Building a superpotential for the Cornell potential for bottomonium, one function at a time

In the continuum in three dimensions, H = −0.2∇² + V(r), in GeV and GeV⁻¹, for two quarks of mass 5, with V(r) = −0.6/r + 0.15r. Bound the lowest level E with ℓ = 0 and with ℓ = 1 by factorizing H. Errors are relative to the kinetic energy.

Bounds are rounded outwards (lower ones down, upper ones up). Errors come from the printed numbers, unless stated otherwise; those marked "under" are worst cases, rounded up.

For ℓ = 0 and any φ(r), let A = d/dr − 1/r + φ. On reduced radial functions H = 0.2A†A + L, where L = V + 0.2(φ′ + 2φ/r − φ²), so E ≥ inf L (Barta), as A†A ≥ 0. If the solution of Au = 0 has a finite norm and energy, it gives the upper bound ⟨L⟩. Maximizing inf L is a convex problem. Of 32 candidate terms, each step adds the one that does best and can be rounded and proved in interval arithmetic, with near ties going to the shorter formula. A few of the others, picked by rank, are compared with it, using unrounded and uncertified optima. The tables give each step's bounds, L at a few radii, and the time to round and prove the lower bound. Errors are measured from the middle of the node count's interval.

1. Alone, a constant leaves an error of 8.1%. Using 1/(2 + r) instead would make it 4.0 times as large, and using e^(−0.5r) instead would make it 4.8 times as large. With φ = 1.6, L = 0.04/r − 0.512 + 0.15r ≥ −0.358, tightest at r ≈ 0.52. Here u = r exp(−1.6r).
2. Adding √(2 + r) removes 97% of the error. That gain would be 92% as large with r/√(4 + r²), 74% with r e^(−0.25r²) and under 1% with 1/r. With φ = 0.54 + 0.679√(2 + r), L = −0.384/r − 0.2427364 + 0.0577918r + 0.2716√(2 + r)/r − 0.146664√(2 + r) + 0.0679/√(2 + r) ≥ −0.3134, tightest at r ≈ 0.93. Here u = r exp(−0.54r − 679(2 + r)^(3/2)/1500).
3. Adding r e^(−0.5r) removes 98% of the error. That gain would be 99% as large with e^(−r), 88% with r/(1 + r²) and 44% with 1/r. With φ = 0.4463 + 0.74508√(2 + r) − 0.03245r e^(−0.5r), L = −0.42148/r − 0.26189442056 + 0.03897115872r + 0.298032√(2 + r)/r − 0.1330116816√(2 + r) + 0.074508/√(2 + r) + 0.0096711384r√(2 + r)e^(−0.5r) − 0.01947e^(−0.5r) + 0.009037974r e^(−0.5r) − 0.0002106005r²e^(−r) ≥ −0.311827, tightest at r ≈ 0.64 and 1.9.
4. Adding e^(−5r) removes 77% of the error. That gain would be 96% as large with 1/(0.5 + r). With φ = 0.4475 + 0.74403√(2 + r) − 0.031481r e^(−0.5r) + 0.00031e^(−5r), φ′ = 0.372015/√(2 + r) + 0.0157405(r − 2)e^(−0.5r) − 0.00155e^(−5r) and L ≥ −0.3118058, tightest at r ≈ 0.64 and 1.5.

A validated node count gives −0.311799376 < E < −0.311799374, with a kinetic energy near 0.571.
step | lower | error | upper | error | L(0.1) | L(0.4) | L(0.78) | L(1.3) | L(2) | time
1 | −0.358 | 8.1% | −0.3073 | 0.79% | −0.097 | −0.352 | −0.344 | −0.286 | −0.192 | 6 ms
2 | −0.3134 | 0.28% | −0.3117947 | 0.00082% | −0.3068 | −0.3111 | −0.3132 | −0.3125 | −0.3069 | 30 ms
3 | −0.311827 | 0.0048% | −0.3117993733 | under 5×10⁻⁷% | −0.311570 | −0.311796 | −0.311821 | −0.311801 | −0.311825 | 90 ms
4 | −0.3118058 | 0.0011% | −0.3117993716 | under 8×10⁻⁷% | −0.3117954 | −0.3118032 | −0.3118050 | −0.3118041 | −0.3117719 | 0.2 s

Refitting without one term multiplies the final unrounded error by 15000 (a constant), 1400 (√(2 + r)), 95 (r e^(−0.5r)) and 4.2 (e^(−5r)).

For ℓ = 1, L = V + 0.2(φ′ + 4φ/r − φ²).

1. Alone, √(1 + r) leaves an error of 1.3%. Using a constant instead would make it 12 times as large, and using 1/(5 + r) instead would make it 21 times as large. With φ = 0.76√(1 + r), L = −0.6/r − 0.11552 + 0.03448r + 0.608√(1 + r)/r + 0.076/√(1 + r) ≥ 0.2237, tightest at r ≈ 1.9. Here u = r² exp(−38(1 + r)^(3/2)/75).
2. Adding r e^(−r) removes 88% of the error. That gain would be 99% as large with r/√(0.25 + r²). With φ = 0.776√(1 + r) − 0.1055r e^(−r), L = −0.6/r − 0.1204352 + 0.0295648r + 0.6208√(1 + r)/r + 0.0776/√(1 + r) + 0.0327472r√(1 + r)e^(−r) − 0.1055e^(−r) + 0.0211r e^(−r) − 0.00222605r²e^(−2r) ≥ 0.22761, tightest at r ≈ 0.95 and 2.3. Here u = r² exp(−194(1 + r)^(3/2)/375 − 0.1055e^(−r) − 0.1055r e^(−r)).
3. Adding r e^(−4r²) removes 29% of the error. That gain would be 31% as large with r/(1 + r²). With φ = 0.776√(1 + r) − 0.1076r e^(−r) − 0.026r e^(−4r²), φ′ = 0.388/√(1 + r) + 0.1076(r − 1)e^(−r) + 0.026(8r² − 1)e^(−4r²) and L ≥ 0.22777, tightest at r ≈ 0.53, 1.1 and 2.3.

A validated node count gives 0.22816378 < E < 0.22816379, with a kinetic energy near 0.331.
step | lower | error | upper | error | L(0.5) | L(1.1) | L(1.8) | L(2.6) | L(4) | time
1 | 0.2237 | 1.3% | 0.228208 | 0.013% | 0.2531 | 0.2304 | 0.2238 | 0.2271 | 0.2463 | 20 ms
2 | 0.22761 | 0.17% | 0.2281670 | 0.00097% | 0.23272 | 0.22771 | 0.22788 | 0.22775 | 0.23453 | 30 ms
3 | 0.22777 | 0.12% | 0.2281670 | 0.00097% | 0.22782 | 0.22779 | 0.22797 | 0.22791 | 0.23463 | 80 ms

At step 2 the dual optimum (uncertified), the lowest-energy distribution that these terms can't rule out, puts probabilities 0.328 and 0.672 at r ≈ 0.972 and 2.28. Its ⟨r⟩ ≈ 1.85 and ⟨V⟩ ≈ −0.102 compare with the true 1.86 and −0.103.

These factorizations alone put the excitation energy between 0.53956 and 0.53998.